Classical Heisenberg spins on the pyrochlore lattice, with J₁, J₂, J₃ and J₅

The infinite pyrochlore lattice has sites (0,0,0), (1,1,0), (1,0,1), (0,1,1), repeated with periods (2,2,0), (2,0,2) and (0,2,2), with metric R² = x² + y² + z². Each site has a classical unit vector S in three dimensions, and H = Σ J Sᵢ·Sⱼ, counting each pair once, with couplings labelled by symmetry class.

class | R² | example | pairs per site
1 | 2 | (0,0,0) to (1,1,0) | 3
2 | 6 | (0,0,0) to (2,−1,1) | 6
3 | 8 | (0,0,0) to (−2,2,0), no site at its midpoint | 3
5 | 14 | (0,0,0) to (3,2,1) | 12

Bound the ground-state energy per site, E₀, for (J₁, J₂, J₃, J₅) = (−3, 3, 1, 2), (12, 4, 2, −1), (4, −1, 1, 1) and (8, 5, 4, 4).

Decimal bounds are rounded outwards (lower ones down, upper ones up). The field that saturates the spins is rounded up, and gaps come from the printed bounds.

The Luttinger–Tisza method relaxes |S| = 1 on every site to ⟨|S|²⟩ = 1 on average. The energy is then a quadratic form in Fourier modes, so E₀ ≥ min λ(k), where λ is the lowest eigenvalue of Λ = ½ Σ J e^(ik·r), summed over the separations r from one sublattice to another. Here k·r = ux + vy + wz, and the sublattices are those of (0,0,0), (0,1,1), (1,0,1) and (1,1,0). The nonzero upper entries are
Λ₁₁ = J₃(cos(2u−2w) + cos(2u−2v) + cos(2v−2w))
Λ₁₂ = J₁ cos(v+w) + J₂(cos(2u+v−w) + cos(2u−v+w)) + J₅(cos(2u+3v+w) + cos(2u+v+3w) + cos(2u−v−3w) + cos(2u−3v−w))
Λ₁₃ = J₁ cos(u+w) + J₂(cos(u+2v−w) + cos(u−2v−w)) + J₅(cos(3u+2v+w) + cos(3u−2v+w) + cos(u+2v+3w) + cos(u−2v+3w))
Λ₁₄ = J₁ cos(u+v) + J₂(cos(u−v+2w) + cos(u−v−2w)) + J₅(cos(3u+v+2w) + cos(3u+v−2w) + cos(u+3v+2w) + cos(u+3v−2w))
Λ₂₂ = J₃(cos(2u+2v) + cos(2u+2w) + cos(2v−2w))
Λ₂₃ = J₁ cos(u−v) + J₂(cos(u+v+2w) + cos(u+v−2w)) + J₅(cos(3u−v+2w) + cos(3u−v−2w) + cos(u−3v+2w) + cos(u−3v−2w))
Λ₂₄ = J₁ cos(u−w) + J₂(cos(u+2v+w) + cos(u−2v+w)) + J₅(cos(3u+2v−w) + cos(3u−2v−w) + cos(u+2v−3w) + cos(u−2v−3w))
Λ₃₃ = J₃(cos(2u+2v) + cos(2u−2w) + cos(2v+2w))
Λ₃₄ = J₁ cos(v−w) + J₂(cos(2u+v+w) + cos(2u−v−w)) + J₅(cos(2u+3v−w) + cos(2u+v−3w) + cos(2u−v+3w) + cos(2u−3v+w))
Λ₄₄ = J₃(cos(2u+2w) + cos(2u−2v) + cos(2v+2w))

Symmetric points of the zone, with some exact eigenvalues, are:
k₁ = (0°, 0°, 0°): 3J₃ − J₁ − 2J₂ − 4J₅ (×3), 3J₁ + 6J₂ + 3J₃ + 12J₅
k₂ = (90°, 0°, 0°): J₁ − 2J₂ − J₃ − 4J₅ (×2), 2J₂ + 4J₅ − J₁ − J₃ (×2)
k₃ = (90°, 45°, 0°): J₁ − 2J₂ − J₃ (×2), 2J₂ − J₁ − J₃ (×2)
k₄ = (45°, 45°, 45°): −J₁ − J₃ (×2), 2J₁ − J₃, 3J₃

For (−3, 3, 1, 2), in terms of each class's mean C = ⟨Sᵢ·Sⱼ⟩, the energy per site is E = −9C₁ + 18C₂ + 3C₃ + 24C₅ ≥ −54. A squared sum of the spins a, b, c, … of a cluster is never negative, and averaging it over the cluster's symmetry images constrains these means. Brackets give the classes of its pairs. Elaborate squares can do better than simple ones, but are listed only where they match the best bound from λ.
On the tetrahedron a (−1,−1,0), b (0,0,0), c (1,0,1), d (0,1,1) [ab, bc, bd, cd in class 1; ac, ad in 2], L₁ = ⟨|a − 2b + c + d|²⟩ = 7 − 10C₁ + 4C₂ ≥ 0.
On the tetrahedron a (0,0,0), b (2,3,1), c (3,1,2), d (1,2,3) [bc, bd, cd in 2; ab, ac, ad in 5], ⟨|a + b + c + d|²⟩ = 4 + 6C₂ + 6C₅, so L₂ = 2 + 3C₂ + 3C₅ ≥ 0.
On (0,0,0), (−2,2,0), (−2,0,2) [all pairs in class 3], ⟨|a + b + c|²⟩ = 3 + 6C₃, so L₃ = 1 + 2C₃ ≥ 0.
On (3,1,−2), (0,0,0), (2,3,1) [all pairs in class 5], ⟨|a + b + c|²⟩ = 3 + 6C₅, so L₄ = 1 + 2C₅ ≥ 0. So E + 111/5 = (9/10)L₁ + (24/5)L₂ + (3/2)L₃ + (24/5)L₄ ≥ 0.
In floating point, λ = −8, −18, −10, −7 at the symmetric points. The least found is −18.6889, at k = (82.5°, 0°, 0°). A grid of N steps along each reciprocal period misses at most B(2π/N)²/8, where B sums bounds on Λ's second derivatives in those phases. With B = 441/4, the grids N = 8, 64, 8192 (refined only where needed, in interval arithmetic) have the least λ = −18, −18.6773, −18.6889, and so prove E₀ ≥ −26.6, −18.82, −18.6890, in 2 s.
Coplanar spins at azimuth k·r + φ on the site at r (one φ for each sublattice), with k = (82.5°, 0°, 0°), φ = (0°, 0°, 0°, 0°), all at polar angle 90° (as whenever none is given), have C = (0.420351, −0.234958, −0.310617, −0.406028) and E ≤ −18.6889. So −18.6890 ≤ E₀ ≤ −18.6889. Relative to the size of the upper bound, the gaps were 189% (bonds), 19% (squares) and 0.00054% (Luttinger–Tisza, all from the grid and rounding). The lower bound used only ⟨|S|²⟩ = 1, so it holds for every mode. The uniform mode has eigenvalue 36, so at magnetization M, E ≥ −18.6890 + 54.689M², and a field h ≥ 109.38, which adds −hM, saturates the spins.

For (12, 4, 2, −1), E = 36C₁ + 24C₂ + 6C₃ − 12C₅ ≥ −78.
On the regular tetrahedron a (0,0,0), b (1,1,0), c (1,0,1), d (0,1,1) [all pairs in class 1], ⟨|a + b + c + d|²⟩ = 4 + 12C₁, so L₅ = 1 + 3C₁ ≥ 0.
On a (1,1,0), b (2,2,0), c (1,0,1), d (0,1,1), e (2,0,2) [ab, ac, ad, cd, ce in 1; ae, bc, bd, de in 2; be in 3], L₆ = ⟨|a + b + c + d + e|²⟩ = 5 + 10C₁ + 8C₂ + 2C₃ ≥ 0.
On a (1,1,0), b (2,2,0), c (1,0,1), d (0,1,1), e (2,0,2), f (0,2,2) [ab, ac, ad, cd, ce, df in 1; ae, af, bc, bd, cf, de in 2; be, bf, ef in 3], ⟨|a + b + c + d + e + f|²⟩ = 6 + 12C₁ + 12C₂ + 6C₃, so L₇ = 1 + 2C₁ + 2C₂ + C₃ ≥ 0.
On the tetrahedron a (3,3,0), b (1,0,1), c (0,1,1), d (2,0,2) [bc, bd in 1; cd in 2; ab, ac, ad in 5], ⟨|b + c + d − a|²⟩ = 4 + 4C₁ + 2C₂ − 6C₅, so L₈ = 2 + 2C₁ + C₂ − 3C₅ ≥ 0. So E + 64/3 = (4/3)L₅ + 2L₆ + 2L₇ + 4L₈ ≥ 0.
Here λ = −10, −10, −6, −14 at the symmetric points. The least found is −14.2937, at k = (43.9°, 0°, 0°). With B = 90, the grids N = 8, 64, 8192 have the least λ = −14.2843, −14.2900, −14.29366, and so prove E₀ ≥ −21.3, −14.40, −14.2937, in 10 s.
Coplanar spins with k = (43.9°, 0°, 0°), φ = (0°, 0°, 180°, 180°) have C = (−0.147034, −0.467571, 0.358925, −0.005644) and E ≤ −14.2936. So −14.2937 ≤ E₀ ≤ −14.2936. The gaps were 446% (bonds), 49% (squares) and 0.00070% (Luttinger–Tisza, all from the grid and rounding).

For (4, −1, 1, 1), E = 12C₁ − 6C₂ + 3C₃ + 12C₅ ≥ −33.
On the tetrahedron a (1,2,−1), b (−1,−1,0), c (0,1,1), d (2,0,2) [ac, bc, cd in 2; ab, ad, bd in 5], ⟨|a + b − c + d|²⟩ = 4 − 6C₂ + 6C₅, so L₉ = 2 − 3C₂ + 3C₅ ≥ 0.
On the tetrahedron a (2,0,−2), b (2,−2,0), c (0,0,0), d (0,1,1) [cd in 1; ab, ac, bc in 3; ad, bd in 5], ⟨|a + b + c + d|²⟩ = 4 + 2C₁ + 6C₃ + 4C₅, so L₁₀ = 2 + C₁ + 3C₃ + 2C₅ ≥ 0. So E + 35/3 = 2L₄ + (11/3)L₅ + 2L₉ + L₁₀ ≥ 0.
Here λ = −3, −3, −7, −5 at the symmetric points. The least found is −9.3530, at k = (58.3°, 58.3°, 0°). With B = 117/2, the grids N = 8, 64, 8192 have the least λ = −9.0086, −9.3473, −9.3530, and so prove E₀ ≥ −13.6, −9.418, −9.3531, in 5 s. The eigenvector there would need |S|² = (1.54, 0.46, 0.46, 1.54) on the sublattices.
Coplanar spins with k = (60°, 60°, 0°), φ = (0°, 180°, 180°, 0°) have C = (−1/4, 1/4, −1/4, −1/4) and E = −33/4. So −9.3531 ≤ E₀ ≤ −33/4. The gaps were 300% (bonds), 41% (squares) and 13% (Luttinger–Tisza).

For (8, 5, 4, 4), E = 24C₁ + 30C₂ + 12C₃ + 48C₅ ≥ −114.
On a (0,−1,−1), b (0,0,0), c (1,1,0), d (−1,2,1), e (−2,0,2) [ab, bc in 1; ac, bd, cd, de in 2; be in 3; ad, ae, ce in 5], L₁₁ = ⟨|a + b + c + d + e|²⟩ = 5 + 4C₁ + 8C₂ + 2C₃ + 6C₅ ≥ 0.
On a (0,0,0), b (1,1,0), c (3,2,1), d (3,1,2), e (1,3,2) [ab, cd in 1; bc, ce in 2; bd, be, de in 3; ac, ad, ae in 5], ⟨|2a + b + c + d + e|²⟩ = 8 + 6C₁ + 4C₂ + 6C₃ + 12C₅, so L₁₂ = 4 + 3C₁ + 2C₂ + 3C₃ + 6C₅ ≥ 0.
On a (2,2,0), b (3,3,0), c (1,0,1), d (0,1,1), e (2,0,2) [ab, cd, ce in 1; ac, ad, de in 2; ae in 3; bc, bd, be in 5], ⟨|a + 2b + c + d + e|²⟩ = 8 + 8C₁ + 6C₂ + 2C₃ + 12C₅, so L₁₃ = 4 + 4C₁ + 3C₂ + C₃ + 6C₅ ≥ 0. So E + 853/26 = (37/13)L₂ + (21/26)L₁₁ + (30/13)L₁₂ + (45/13)L₁₃ ≥ 0.
Here λ = −22, −22, −6, −12 at the symmetric points. The least found is −22.0606, at k = (88.2°, 0°, 0°). With B = 441/2, the grids N = 8, 64, 8192 have the least λ = −22, −22.0401, −22.06056, and so prove E₀ ≥ −39.1, −22.31, −22.0606, in 3 s.
Coplanar spins with k = (88.2°, 0°, 0°), φ = (0°, 0°, 180°, 180°) have C = (0.312393, −0.353616, −0.332018, −0.311776) and E ≤ −22.0605. So −22.0606 ≤ E₀ ≤ −22.0605. The gaps were 417% (bonds), 49% (squares) and 0.00045% (Luttinger–Tisza, all from the grid and rounding).